Three spin-½ fermions in a box with a barrier, in one dimension

Three spin-½ fermions (ħ = m = 1) move in the continuum between hard walls at x = ±6, in the potential v(x) = 4χ[−0.5, 0.5], where χ is 1 on its interval and 0 elsewhere. They have the Gaussian repulsion w(r) = 4 exp(−4r²). E is the lowest doublet, and E′ the lowest quartet.

Bounds, including those on one-particle levels and Onsager's cost, are rounded outwards (lower ones down, upper ones up). Gaps come from the printed numbers.

The lowest one-particle levels are:
orbital | free wavenumber | energy to first order in v | certified at least
1 | (1/12)π | 0.034 + 0.663 | 0.141
2 | (1/6)π | 0.137 + 0.015 | 0.145
3 | (1/4)π | 0.308 + 0.633 | 0.564
4 | (1/3)π | 0.548 + 0.058 | 0.583
5 | (5/12)π | 0.857 + 0.579 | 1.261
6 | (1/2)π | 1.234 + 0.121 | 1.310
Dropping w gives E ≥ 2 × 0.141 + 0.145 = 0.427.

Onsager: w is positive definite, so the three particles with countercharges 0.2, 0 and 0.2 at −3.75, 0 and 3.75 have energy ≥ 0, self-terms included. In place of their repulsion, v gains 0.2w(|x + 3.75|) + 0.2w(|x − 3.75|), at a cost of ½(3 + 0.2² + 0² + 0.2²)w(0) + 0.04w(7.5) ≤ 6.161. The new levels give E ≥ 2 × 0.283 + 0.294 − 6.161 = −5.301, worse than dropping w.

A preliminary trial state gives E ≤ 0.84. Bazley's inequality w ≥ P[P(w + c)⁻¹P]⁻¹P − c holds for any projection P and shift c > 0. If P keeps the orbital products with energy under the cutoff 0.84 + 3c, all others stay at or above 0.84, and a finite matrix gives the bound. Projected singly, the pairs in the orbitals (1,1,2), even or odd under exchange, would trade means for harmonic means:
pair | number | ⟨w⟩ | 1/⟨1/(w + 0.2)⟩ − 0.2
(1,1) even | 1 | 0.439 | 0.049
(1,2) odd | 1.5 | 0.44251 − 0.44248 ≈ 0.00003 | 0.00001
(1,2) even | 0.5 | 0.44251 + 0.44248 ≈ 0.88499 | 0.13142
First order is about 0.427 + 0.439 + 1.5 × 0.00003 + 0.5 × 0.88499 ≈ 1.309. The cutoff 1.44 keeps 18 doublets and gives 0.588. The best trial state's main configurations in the first eight orbitals have these uncertified weights.
orbitals | energy | in that matrix's lowest state | in the best trial state
(1,1,2) | 2 × 0.141 + 0.145 = 0.427 | 0.9772 | 0.7635
(1,3,4) | 0.141 + 0.564 + 0.583 = 1.288 | 0.0114 | 0.0765
(1,2,5) | 0.141 + 0.145 + 1.261 = 1.547 | left out | 0.0464
(2,3,3) | 0.145 + 2 × 0.564 = 1.273 | 0.0059 | 0.0402
(2,4,4) | 0.145 + 2 × 0.583 = 1.311 | 0.0055 | 0.0369
(1,1,6) | 2 × 0.141 + 1.310 = 1.592 | left out | 0.0066
(2,2,6) | 2 × 0.145 + 1.310 = 1.600 | left out | 0.0065
all others | – | under 0.0005 | 0.0234

Rayleigh–Ritz gives upper bounds, and gaps are relative to w's effect, 0.390.
c | cutoff | states | lower | upper | gap | time
0.2 | 1.44 | 18 | 0.58 | 0.91 | 85% | 40 ms
0.5 | 2.34 | 44 | 0.68 | 0.87 | 49% | 50 ms
1 | 3.84 | 121 | 0.763 | 0.834 | 18% | 60 ms
2 | 6.84 | 331 | 0.799 | 0.824 | 6.4% | 0.11 s
5 | 15.84 | 1412 | 0.8154 | 0.8168 | 0.36% | 1.8 s
At the fixed cutoff 6.84, c = 0.1 gives 0.677, c = 1 gives 0.783, c = 2 gives 0.799 and c = 2.2 gives only the omitted states' 6.84 − 3 × 2.2 = 0.24. Altogether 0.8154 ≤ E ≤ 0.8168.

The same method encloses the other state.
state | bound without w | main orbitals and weight | lower | upper | minus E
lowest quartet | 0.850 | (1,2,3), over 99% | 0.89122 | 0.89197 | [0.07442, 0.07657]

Other repulsions give:
w | E | E′ − E
0.4 exp(−4r²) | [0.50910, 0.51009] | [0.34693, 0.34804]
exp(−4r²) | [0.6017, 0.6057] | [0.25802, 0.26231]
2 exp(−4r²) | [0.7048, 0.7121] | [0.16162, 0.16966]
6 exp(−4r²) | [0.8615, 0.8681] | [0.0357, 0.0454]